A wire network of eight cells at flux 1/5 per square

1 2 2 3 ·
1 1 4 5 6
7 8 8 8 ·

Equal digits mark the unit squares of one cell, and thin wires follow the cells' outlines. With f = 1/5 flux quanta per square, bound the lowest eigenvalue λ of (−i d/ds − a)², where a is the vector potential along a wire and junctions are Kirchhoff. In a superconductor, λ sets the Little–Parks shift of Tc.

Bounds are rounded outwards (lower ones down, upper ones up). Percentages come from the printed bounds.

From the picture's lower left corner, the junctions are at A(1, 3), B(3, 3), C(2, 2), D(3, 2), E(4, 2), F(0, 1), G(1, 1), H(2, 1), I(3, 1), J(4, 1), K(1, 0). A ring of length P whose flux is δ from an integer costs at least (2πδ/P)². Share out each wire's kinetic energy among rings:

cells enclosed | wires | P | flux | level | share | share×level ≥
1 | AC AF CH FG GH | 8 | 3/5 | π²/100 | 1/2 | 0.0493
2 | AB AC BD CD | 6 | 2/5 | 4π²/225 | 1/2 | 0.0877
3 | BD BE DE | 4 | 1/5 | π²/100 | 1/2 | 0.0493
4 | CD CH DI HI | 4 | 1/5 | π²/100 | 1/2 | 0.0493
6 | EJ EJ′ | 4 | 1/5 | π²/100 | 1/2 | 0.0493
7 | FG FK GK | 4 | 1/5 | π²/100 | 1/2 | 0.0493
8 | GH GK HI IJ JK | 8 | 3/5 | π²/100 | 1/2 | 0.0493
5, 6 | DE DI EJ′ IJ | 6 | 2/5 | 4π²/225 | 1/2 | 0.0877
1, 2, 3, 4, 5, 7, 8 | AB AF BE EJ FK JK | 14 | 12/5 | 4π²/1225 | 1/2 | 0.0161

No wire's shares may exceed 1 in all, and each wire collects share×level from every ring through it. The phase θ is for later.

wire | cells beside it | ℓ | θ = 2πf∫x dy | share used | cost per probability
AB | 2 | 2 | 0 | 1 | 0.0877 + 0.0161 = 0.1038
AC | 1, 2 | 2 | −2π/5 | 1 | 0.0493 + 0.0877 = 0.1370
AF | 1 | 3 | 0 | 1 | 0.0493 + 0.0161 = 0.0654
BD | 2, 3 | 1 | −6π/5 | 1 | 0.0877 + 0.0493 = 0.1370
BE | 3 | 2 | −8π/5 | 1 | 0.0493 + 0.0161 = 0.0654
CD | 2, 4 | 1 | 0 | 1 | 0.0877 + 0.0493 = 0.1370
CH | 1, 4 | 1 | −4π/5 | 1 | 0.0493 + 0.0493 = 0.0986
DE | 3, 5 | 1 | 0 | 1 | 0.0493 + 0.0877 = 0.1370
DI | 4, 5 | 1 | −6π/5 | 1 | 0.0493 + 0.0877 = 0.1370
EJ | 5, 6 | 1 | −8π/5 | 1 | 0.0493 + 0.0161 = 0.0654
EJ′ | 6 | 3 | −2π | 1 | 0.0493 + 0.0877 = 0.1370
FG | 1, 7 | 1 | 0 | 1 | 0.0493 + 0.0493 = 0.0986
FK | 7 | 2 | 0 | 1 | 0.0493 + 0.0161 = 0.0654
GH | 1, 8 | 1 | 0 | 1 | 0.0493 + 0.0493 = 0.0986
GK | 7, 8 | 1 | −2π/5 | 1 | 0.0493 + 0.0493 = 0.0986
HI | 4, 8 | 1 | 0 | 1 | 0.0493 + 0.0493 = 0.0986
IJ | 5, 8 | 1 | 0 | 1 | 0.0493 + 0.0877 = 0.1370
JK | 8 | 4 | −8π/5 | 1 | 0.0493 + 0.0161 = 0.0654

The cheapest wire bounds the whole, so λ ≥ 0.0654, set by AF, BE, EJ, FK and JK. From above, London's trial state has constant modulus. If its phase winds (1, 0, 0, 0, 0, 0, 0, 1) times around the cells, its loop currents 2πj obey Kirchhoff's equations, with lengths as resistances and winding − flux as the source:

8j₁ − 2j₂ − j₄ − j₇ − j₈ = 1 − 3/5
−2j₁ + 6j₂ − j₃ − j₄ = −2/5
−j₂ + 4j₃ − j₅ = −1/5
−j₁ − j₂ + 4j₄ − j₅ − j₈ = −1/5
−j₃ − j₄ + 4j₅ − j₆ − j₈ = −1/5
−j₅ + 4j₆ = −1/5
−j₁ + 4j₇ − j₈ = −1/5
−j₁ − j₄ − j₅ − j₇ + 8j₈ = 1 − 3/5

Thus j ≈ (0.01156, −0.09560, −0.10234, −0.09441, −0.11376, −0.07844, −0.04207, 0.02017), and Σj×(right side) ≈ 0.1371. Times 4π², over the total length 29, this gives λ ≤ 0.1867. The windings (0, 1, 0, 0, 0, 0, 0, 1) give the next-lowest value, 0.2170.

Solving on each wire gives an exact count. The levels below k² number Σ⌊kℓ/π⌋ plus the negative pivots of the Hermitian matrix with diagonal Σ cot kℓ and off-diagonals −Σexp(iθ)/sin kℓ.

Here every kℓ is below π, so only the pivots count.

k | pivots, A to K | count
0.3687 | 2.70, 3.97, 5.29, 7.38, 4.89, 3.50, 5.57, 4.85, 4.64, 2.21, 0.0021 | 0
0.3688 | 2.70, 3.97, 5.29, 7.38, 4.89, 3.50, 5.56, 4.85, 4.64, 2.21, −0.00028 | 1

The count gives 0.135939 ≤ λ ≤ 0.136014. The rings reach 48% of that upper bound, and London's exceeds it by 37%.

The three methods at this and other fields:

flux f | rings' bound, best shares | λ | London's bound | windings
1/20 | 0.0239 | 0.0386 to 0.0387 | 0.0406 | (0, 0, 0, 0, 0, 0, 0, 0)
1/10 | 0.0498 | 0.0976 to 0.0977 | 0.121 | (1, 0, 0, 0, 0, 0, 0, 0)
1/5 | 0.0654 | 0.135939 to 0.136014 | 0.187 | (1, 0, 0, 0, 0, 0, 0, 1)
3/10 | 0.0594 | 0.149 to 0.150 | 0.255 | (1, 1, 0, 0, 1, 0, 0, 1)
2/5 | 0.0476 | 0.194 to 0.195 | 0.313 | (1, 1, 0, 0, 1, 0, 0, 1)
1/2 | 0.102 | 0.206 to 0.207 | 0.388 | (2, 1, 0, 0, 1, 0, 0, 2)